Weighted cluster bounds for the Hubbard model on the two-leg ladder at n = 1

Spin-½ electrons move on an infinite one-dimensional lattice with sites A and B in each cell. Each cell's bonds, with the far end's cell offset in brackets, are of two types:
  α (legs): A–A(1), B–B(1)
  β (rungs): A–B
Each site has three bonds.

  H = −Σ_bonds t T_ij + Σ_sites (U/2) q_i²,

with T_ij = Σ_σ (c†_iσ c_jσ + h.c.) and q_i = n_i − 1. Here t = 1 and U = 4. There is n = 1 electron per site, and e is the ground-state energy per site. How well do clusters of 2 to 8 sites, and stars, bound e from below?

Bounds are rounded outwards (lower ones down, upper ones up), and levels are rounded down unless marked “about”; a tiny safety margin can shift even round values. Unless stated otherwise, gaps and percentages come from the printed numbers.

Single bonds. Sharing each site's terms equally among its bonds writes H as a sum of two-site operators h.
  α, 2 per cell: h = −T_12 + (2/3)(q_1² + q_2²). Its covalent and even ionic singlets form [[0, −2], [−2, 4/3]]. With N = 0 to 4 electrons the lowest levels are 4/3, −1/3, 2/3 − (2/3)√10 ≥ −1.4416, −1/3 and 4/3.
  β, 1 per cell: the same h as α.
The minima add, so e ≥ [2 × (−1.4416) − 1.4416]/2 = −2.1624.

Stars. Give each site its own terms and half of each of its bonds. Its neighbours then enter through a single orbital 2, with hopping ½√(Σt²).
  Σt² = 3 × 1², so h = −√0.75 T_12 + 2 q_1², with lowest levels 2, 1 − 0.5√7 ≥ −0.3229, −1, 1 − 0.5√7 ≥ −0.3229 and 2 for N = 0 to 4.
So e ≥ 2 × (−1.0000)/2 = −1.0000.

Upper bounds come from trial states. Uncorrelated sites, filled at random so as to minimize just the on-site terms, have energy 0. A Hartree–Fock state in a doubled cell (local spins up to 0.37, hardly any net spin) gives e ≤ −0.6321. Matrix-product states of bond dimension 16, 40 and 100 give e ≤ −0.6839, −0.7036 and −0.7074. A gap is the distance from a lower bound to −0.7074, relative to the energy 0.7074 gained over the uncorrelated sites.

Anderson's clusters. Averaging a ground state over the lattice's symmetries keeps its energy and gives equivalent terms equal means. All sites are equivalent. So if a cluster operator h has the same total coefficient, for each type of term, as one cell of H, then 2e = ⟨h⟩, which is at least the lowest level λ of h over all sectors of particle number and Sᶻ. Particle–hole symmetry makes a chemical potential unnecessary. A cluster's means refer to the lowest state of h, or to a mixture if there are several. The table gives the lower bound on e when each total is shared equally, and when the shares are optimized. Sites are named by position, so B1 is site B of cell 1.
row | sites | shape | bonds | largest sector | equal weights | optimized | gap | seconds
(a) | A0 B0 A1 | path | 1α 1β | 9 | −1.5918 | −1.4340 | 103% | <0.1
(b) | A0 B0 A1 B1 | 4-ring | 2α 2β | 36 | −1.2505 | −1.2505 | 77% | <0.1
(c) | A0 A1 B1 A2 | star | 2α 1β | 36 | −1.1701 | −1.0001 | 41% | <0.1
(d) | A0 B0 A1 B1 A2 | 4-ring, one dangling site | 3α 2β | 100 | −1.0361 | −0.9334 | 32% | 0.2
(e) | A0 B0 A1 B1 A2 B2 | two 4-rings | 4α 3β | 400 | −0.9774 | −0.8961 | 27% | 0.2
(f) | A0 B0 A1 B1 A2 B2 A3 | two 4-rings, one dangling site | 5α 3β | 1225 | −0.9212 | −0.8306 | 17% | 2
(g) | A0 B0 A1 B1 A2 B2 A3 B3 | three 4-rings | 6α 4β | 4900 | −0.8640 | −0.7807 | 10% | 4
Optimized, (f) with 7 sites beats every equal-weight row. At equal size, optimized (c) beats (b) despite having fewer bonds.

Number the sites as listed, from 1. Row (a) has bonds α 13, β 12. Its optimized weights round to
  h = −2 T_13 − T_12 + 2.95 q_1² − 0.05 q_2² + 1.1 q_3².
With 0, 1, 2, … electrons the lowest levels are about 4.00, −0.39, −2.869, −2.868, −2.869, −0.39, 4.00. The proved minimum gives e ≥ −2.8690/2 = −1.4345. A separate certificate, not shown, has less rounded coefficients, and its own minimum over all particle numbers gives −1.4340.

Row (d) has bonds α 13 24 35, β 12 34. Its optimized weights round to
  h = −1.03 T_13 − 0.29 T_24 − 0.68 T_35 − 0.34 T_12 − 0.66 T_34 + 0.59 q_1² + 0.43 q_2² + 2.7 q_3² + 0.13 q_4² + 0.15 q_5².
The levels are about 4.00, 0.63, −0.96, −1.46, −1.73, −1.867, −1.73, −1.46, −0.96, 0.63, 4.00. The proved minimum gives e ≥ −1.8667/2 ≥ −0.9334.

Row (e) has bonds α 13 24 35 46, β 12 34 56. Its optimized weights round to
  h = −2(T_13 + T_24 + T_35 + T_46)/4 − 0.3(T_12 + T_56)/2 − 0.7 T_34 + 1.06(q_1² + q_2² + q_5² + q_6²)/4 + 2.94(q_3² + q_4²)/2.
The levels are about 4.00, 1.58, −0.20, −0.80, −1.29, −1.59, −1.792, −1.59, −1.29, −0.80, −0.20, 1.58, 4.00. The proved minimum gives e ≥ −1.7921/2 ≥ −0.8961.

Row (g) has bonds α 13 24 35 46 57 68, β 12 34 56 78. In its certificate, h is the sum over rows of the coefficient times the average of the operators.
operators | equal share | mean at equal shares (uncertified) | optimized coefficient, rounded
T_ij on α bonds, total −2:
  T_13, T_24, T_57, T_68 | 2/3 | 1.02 | −1.01
  T_35, T_46 | 1/3 | 1.06 | −0.99
T_ij on β bonds, total −1:
  T_12, T_78 | 1/2 | 0.79 | −0.12
  T_34, T_56 | 1/2 | 0.38 | −0.88
q_i², total 4:
  q_1², q_2², q_7², q_8² | 1/2 | 0.20 | 0.1
  q_3², q_4², q_5², q_6² | 1/2 | 0.26 | 3.9
The levels are about 4.00, 2.06, 0.38, −0.40, −1.13, −1.31, −1.519, −1.538, −1.562, −1.538, −1.519, −1.31, −1.13, −0.40, 0.38, 2.06, 4.00. The proved minimum gives e ≥ −1.5617/2 ≥ −0.7809. A separate certificate with less rounded coefficients gives −0.7807. Equal weights let ⟨T_12⟩ exceed ⟨T_34⟩ by 0.41, and the optimum brings both to about 0.55.

Reweighting (g) gains 0.0833, or 53% of its gap at equal weights. By the unrounded bounds of separate runs, reweighting only T_ij gives 16% of that gain and only q_i² gives 12%.

The gap 0.0733 of (g) splits among the terms of H by the difference of their uncertified means:
term | coefficient per site | mean in the bound | in the best trial state | part of the gap
T_ij on α bonds | −1 | 0.9952 | 0.8366 | 0.159
T_ij on β bonds | −0.5 | 0.5506 | 0.6216 | −0.036
q_i² | 2 | 0.2450 | 0.2200 | −0.050

Result: −0.7807 ≤ e ≤ −0.7074, a gap of 10%. The lower bound comes from the separate certificate for row (g). The best mean-field energy found, −0.6321, is too high by 0.0753 to 0.1486.